The mean square radius and inner probability of a muon around an exponentially smeared nucleus, for l = 2

One particle moves in the 3D continuum with H = −½∇² + V, where V = −1/r + (1/r + 1/2) exp(−r). Its lowest state with angular momentum l = 2 is ψ, with energy E₀. Enclose the mean square radius ⟨r²⟩ and the inner probability P that r < 16, using trial functions that are r² exp(−κr) times a polynomial of n terms. Bounds are rounded outwards. Widths are taken from the printed bounds; other table entries, intermediate steps and diagnostics use unrounded values.

The bound τ is rounded up, except where it multiplies another number. The table's energies E are rounded up too.

The exponential terms are positive, so V ≥ −1/r, and the second l = 2 level is at least that Coulomb problem's, β = −1/32.

Take the radial trial function φ = (1 + r/4)g, with g = r² exp(−2r/5). Averages over the density g²r² are [rᵏ exp(−μr)] = (1024/3515625)(k + 6)!/(4/5 + μ)^(k + 7). Hφ = hg, with h = −11/(20r) + 7/100 − r/50 + (1/r + 3/4 + r/8) exp(−r). The squared norm is 1 + 35/8 + 175/32 = 347/32, while [(1 + r/4)h] ≈ −11/150 − 27/400 − 7/320 − 7/16 + 0.001027646 + 0.003425487 + 0.004162919 + 0.001850186 ≈ −0.589742 and [h²] ≈ 0.0321308. So E ≈ −0.054385, which before rounding leaves the variance σ² ≈ 5.2940×10⁻⁶. By Temple and Eckart, φ's angle to ψ has tan θ ≤ τ = σ/(β − E) = 0.0023009/0.023135 ≈ 0.0995.

A small angle alone does not bound an unbounded A. But expanding ⟨ψ|A|φ⟩ about either state shows that their means differ by at most τ(Δ + Δ_ψ), where Δ and Δ_ψ are the standard deviations of A in φ and ψ. For A = r², φ has ⟨A⟩ = 345275/2776 ≈ 124.4 and ⟨A²⟩ ≈ 23563, so Δ = 89.96. The gap limits ψ's spread: Aψ's excited part has the energy ½⟨A′²⟩, so Δ_ψ² ≤ ⟨A′²⟩/(2(β − E)) = 86.45⟨r²⟩. The unknown X = ⟨r²⟩ then obeys X ≤ 133.3 + 0.9247√X, so X ≤ 144.5. From below, A ≥ 0 is enough (Weinhold): ⟨A⟩ ≥ ⟨ψ|A|φ⟩²/124.4 ≥ (124.4 − 0.09945×89.96)²/(124.4(1 + τ²)) ≈ 106.0.

In φ, P = 1 − 29688 exp(−64/5) ≈ 0.9180 = sin²(1.280). A projector's angle changes by at most θ ≤ 0.09913, so P lies in [0.855, 0.964].

Each row takes the round κ with the least τ, in a range set by a numerical estimate of ⟨r⟩, with round coefficients up to n = 2 and Ritz vectors beyond, all evaluated in exact rationals. The times leave out the search:
n | κ | ms | E | σ | τ | ⟨r²⟩ in φ | in ψ | P in φ | in ψ
1 | 3/10 | 0.5 | −0.0542004 | 0.00463 | 0.202 | 155.6 | [106, 208] | 0.8426 | [0.674, 0.957]
2 | 2/5 | 1 | −0.0543854 | 0.00230 | 0.0995 | 124.4 | [106, 145] | 0.9180 | [0.855, 0.964]
3 | no smaller τ found | – | – | – | – | – | – | – | –
4 | 2/5 | 4 | −0.0544659 | 0.00121 | 0.0520 | 134.2 | [123, 146] | 0.8922 | [0.857, 0.923]
6 | 2/5 | 7 | −0.0544676 | 0.000252 | 0.0109 | 134.0 | [131.7, 136.3] | 0.8927 | [0.885, 0.900]
8 | 3/8 | 11 | −0.0544677 | 0.000137 | 0.00592 | 134.0 | [132.7, 135.3] | 0.8927 | [0.8890, 0.8964]
12 | 1/2 | 20 | −0.0544677 | 9.85×10⁻⁶ | 0.000425 | 133.97 | [133.87, 134.06] | 0.89272 | [0.89246, 0.89299]

The last intervals are 0.14% and 0.059% of their middles wide. Finite differences (uncertified) give ⟨r²⟩ = 134.0 and P = 0.8927, and the rest of the spectrum from −0.0307, so β keeps 98% of the gap. The worked φ's true tan θ is 0.053, against 0.100. For ⟨r²⟩, the true Δ_ψ is 102, against the last row's bound of 108.